Sturmian bounds for LiH₁₂¹⁴⁺ as a centred hexagonal antiprism

Nucleus 1 (charge 3) is at (0,0,0); nuclei 2–7 (charge 1) are at height z = 0.96, 0.8 from the z axis, at azimuths 0°, 60°, …, 300°; nuclei 8–13 (charge 1) are at height z = −0.96, 0.8 from the z axis, at azimuths 30°, 90°, …, 330°. They are held fixed. An electron in ℝ³, at distances r₁, …, r₁₃ from them, has H = −½Δ − 3/r₁ − 1/r₂ − … − 1/r₁₃ in atomic units. We enclose its ground energy E.

Bounds are rounded outwards (lower ones down, upper ones up), and the ratios Mv/v up for E's lower bound and down for its upper one. Gaps and percentages of −E come from the printed bounds.

The point group D₆d makes the sites within {2–13} equivalent. The table gives the distances Rᵢⱼ, the potential of the other charges Zⱼ, and ⟨H⟩ (rounded up) in each nucleus's own 1s orbital. Distances, overlaps and matrices are shown rounded, but used unrounded.
site | to 1 | to 2–13 | Σ Zⱼ/Rᵢⱼ | 1s energy
1 | – | 1.25 (×12) | 9.60 | −14.0
2 | 1.25 | 0.8 (×2), 1.39 (×2), 1.6, 1.96 (×2), 2.23 (×2), 2.46 (×2) | 9.70 | −8.44
Site 1 gives E ≤ −14.0, and merging all 15 units of charge gives E ≥ −112.5.

In the inner product of −½Δ + k²/2, k/rᵢ = Σₙ Pᵢₙ/n, where Pᵢₙ projects on the n² Sturmians of shell n about site i (hydrogen orbitals, all with exponent k). So H ≥ −k²/2 exactly when K = Σ ZᵢPᵢₙ/n is at most k (Birman–Schwinger). Past shell N, replacing 1/n by 1/(N+1) raises K and gives a lower bound on E, while replacing it by 0 gives an upper bound. As Σₙ Pᵢₙ = 1, either leaves a finite matrix.

For N = 1, K ≤ 7.5 + ½Σ ZᵢPᵢ₁, and that sum's nonzero eigenvalues are those of Mᵢⱼ = S(Rᵢⱼ)Zⱼ, with the overlap S(R) = (1+kR)e^(−kR). For a positive v, the top one lies between the least and greatest (Mv)ᵢ/vᵢ (Collatz–Wielandt). At k = 9.1, S(0.8) = 0.0057 and the rest are under 0.0005. With v = 1 the greatest ratio is 3.002. So K ≤ 7.5 + 3.002/2 ≤ 9.1, and E ≥ −41.405.
For the upper bound, K ≥ Σ ZᵢPᵢ₁. At k = 3.15, S(0.8) = 0.283, S(1.25) = 0.096, S(1.39) = 0.068, S(1.6) = 0.039, S(1.96) = 0.015, S(2.23) = 0.0072 and S(2.46) = 0.0037. Here are M, with its columns summed over equivalent sites, and a v:
M | 1 | 2–13 | v | Mv/v
1 | 3 | 1.156 | 5 | 3.231
2 | 0.289 | 1.793 | 1 | 3.238
So K reaches 3.231 ≥ 3.15, and E ≤ −4.96125.

More shells, with k tuned, give these bounds in interval arithmetic. Only functions invariant under D₆d are needed, as the ground state is positive.
N | functions | tail 15/(N+1) | lower | upper | gap/(−E) | time
1 | 2 | 15/2 | −40.6 | −5.1 | 252% | 20 ms
2 | 6 | 5 | −24.6 | −7.1 | 124% | 10 ms
3 | 14 | 15/4 | −18.2 | −9.5 | 62% | 20 ms
4 | 26 | 3 | −15.5 | −11.6 | 28% | 10 ms
6 | 68 | 15/7 | −14.42 | −13.72 | 5.0% | 20 ms
8 | 141 | 5/3 | −14.25 | −13.95 | 2.1% | 40 ms
12 | 415 | 15/13 | −14.158 | −14.064 | 0.67% | 0.2 s
16 | 919 | 15/17 | −14.137 | −14.094 | 0.30% | 1.4 s
20 | 1720 | 5/7 | −14.130 | −14.105 | 0.18% | 6.5 s
From N = 12 to 20 the gap falls like N^−2.6. The upper bound passes site 1's −14.0 by N = 12. An uncertified Ritz calculation in 568 Gaussians gives −14.120.

A cut only misprices the weight beyond it. Here, uncertified, are the N = 20 trial state's weights ⟨Pᵢₙ⟩ in percent, the Gaussians' ⟨1/rᵢ⟩ = −∂E/∂Zᵢ, and the same derivative of the N = 2 lower bound.
site | n=1 | 2 | 3 | 4 | 5 | 6 | 7 | n>7 | ⟨1/rᵢ⟩ | at N=2
1 | 71.8 | 23.3 | 4.1 | 0.7 | 0.1 | <0.1 | <0.1 | <0.1 | 2.99 | 7.00
2 | 0.4 | 3.3 | 13.6 | 29.0 | 29.1 | 12.2 | 4.0 | 8.4 | 0.805 | 2.33
So ⟨−½Δ⟩ ≈ −14.12 + 3×2.99 + 12×0.805 ≈ 4.5. Cutting only some sites from 12 shells to 2 drops the lower bound from −14.16 to −24.51 for {2–13} (73% of −E) and −14.17 for {1} (0.071%).

Taking one nucleus away, with the others fixed, releases its repulsion less the rise in E:
removed | N | new E | repulsion lost | net energy released
1 | 16 | [−8.5512, −8.5481] | [28.808, 28.809] | [23.226, 23.256]
2 | 7 | [−13.50, −13.10] | [9.696, 9.697] | [8.66, 9.10]
Losing nucleus 1 provably releases most among these.